Moment bounds for a linear bridge between formally e_g¹ and e_g² ions

The cluster has five orbitals and five electrons, with model parameters in eV:
- ions A and B: orbitals z² and x²−y² at ε = −3.4, with z² raised by 0.5; U = 4, J = 0.8
- ligand L: orbital z at ε = 0; no interaction
Each atom has Σ εᵢnᵢ + U Σ nᵢ↑nᵢ↓, plus Kanamori's (U − 5J/2)nᵢnⱼ − 2J Sᵢ·Sⱼ + J(c†ᵢ↑c†ᵢ↓cⱼ↓cⱼ↑ + h.c.) for each pair of its orbitals. The hopping −t Σσ (c†ᵢσ cⱼσ + h.c.) has t = 1.2 for A(z²)–L(z) and B(z²)–L(z).

E(S) is this finite model's lowest energy with total spin S, measured from −9.4 eV, the rounded minimum without hopping. Do high-degree operators on single atoms or bilinears between atoms give the better lower bound?

Bounds are rounded outwards (lower ones down, upper ones up, after a tiny safety margin that can shift even round values). Gaps and percentages come from the printed numbers, and those marked ≤ are rounded up.

Writing n(s) for n electrons with spin s, the interacting atoms have these lowest energies at and near their fillings:
- A and B: 1(1/2) at −3.4; 2(0) at −3.243; 2(1) at −4.7; 3(1/2) at −1.7

Without hopping, a lowest state has 2(1) on A, 1(1/2) on L and 2(1) on B, at −4.7 − 4.7. With it, numerical eigenvectors give E(1/2) ≤ −1.87887, E(3/2) ≤ −2.10141 and E(5/2) ≤ 0.0001. For certified lower bounds we minimize ⟨H⟩ over symmetric moments that make ⟨X†Y⟩ positive semidefinite for X and Y in one list for the whole cluster, in a state annihilated by Σnᵢ − 5, by the total Sᶻ − S and S⁺, and by operators that lead to an impossible sector. The list always has 1, c, c† and the bilinears within each atom.

One route adds the bilinears between atoms, which gives the D, Q and G conditions. The other makes each interacting atom's density matrix positive, and adds the spin-½ parts of its cubic operators c†cc and quintic ones c†c†ccc, with adjoints, in which just one orbital, a hopping one, appears an odd number of times. For example, with A's orbitals numbered in order, the commutator of c₁↑ with that atom's energy is −2.9c₁↑ + 4n₁↓c₁↑ + 1.6n₂↑c₁↑ + 2.4n₂↓c₁↑ − 0.8S⁻₂c₁↓ + 0.8c†₁↓c₂↓c₂↑. Spin dressing adds Sᶻc↑ + S⁻c↓, with an ion's spin and another atom's hopping electron.

constraints | moments for each S | seconds | E(1/2) ≥ | E(3/2) ≥ | gap/|E(3/2)|
atomic density matrices | 52, 52 | 0.1 | −3.395 | −3.092 | 47%
those + cubic | 88, 88 | 0.2 | −2.299 | −2.1914 | 4.3%
those + cubic + quintic | 156, 156 | 0.2 | −2.299 | −2.1880 | 4.1%
DQG | 91, 91 | 0.2 | −1.9390 | −2.10142 | ≤0.01%
DQG + atomic density matrices | 96, 96 | 0.2 | −1.9387 | −2.10142 | ≤0.01%
both routes | 184, 184 | 0.4 | −1.9281 | −2.10142 | ≤0.01%
both + spin dressing | 229, 229 | 0.5 | −1.9187 | −2.10142 | ≤0.01%

For the quartet, which hopping takes down to −2.10 eV, DQG ends within 0.01 meV, while the atomic route leaves 86.59 meV. The trial states put the doublet 222.54 meV above the quartet, and the table proves at least 182.71 meV. These are some uncertified optimal moments for S = 3/2, each rounded on its own, where a hop is Σσ (c†c + h.c.).

mean of | first row | with cubic | DQG | last row | trial state, symmetrized
electrons in A(z²) | 1.000 | 0.935 | 0.914 | 0.914 | 0.914
electrons in A(x²−y²) | 1.000 | 1.000 | 1.000 | 1.000 | 1.000
electrons in L(z) | 1.000 | 1.130 | 1.171 | 1.171 | 1.171
spin squared on A | 1.860 | 1.734 | 1.705 | 1.705 | 1.705
hop A(z²)–L(z) | 1.382 | 1.230 | 1.235 | 1.235 | 1.235
spin product of A and B | 0.481 | 0.584 | 0.762 | 0.762 | 0.762

Scaling every hopping changes the comparison as follows.

S | factor | E(S) ≤ | with cubic | gap | DQG | gap
1/2 | 0.25 | −0.1776 | −0.2602 | 47% | −0.2021 | 14%
1/2 | 0.5 | −0.6197 | −0.841 | 36% | −0.6731 | 8.6%
1/2 | 2 | −4.9268 | −5.520 | 12% | −4.9623 | 0.72%
1/2 | 4 | −11.5049 | −12.204 | 6.1% | −11.5213 | 0.14%
3/2 | 0.25 | −0.21741 | −0.2587 | 19% | −0.21742 | ≤0.01%
3/2 | 0.5 | −0.73153 | −0.8185 | 12% | −0.73154 | ≤0.01%
3/2 | 2 | −5.24176 | −5.3052 | 1.2% | −5.24177 | ≤0.01%
3/2 | 4 | −11.86747 | −11.8981 | 0.26% | −11.86748 | ≤0.01%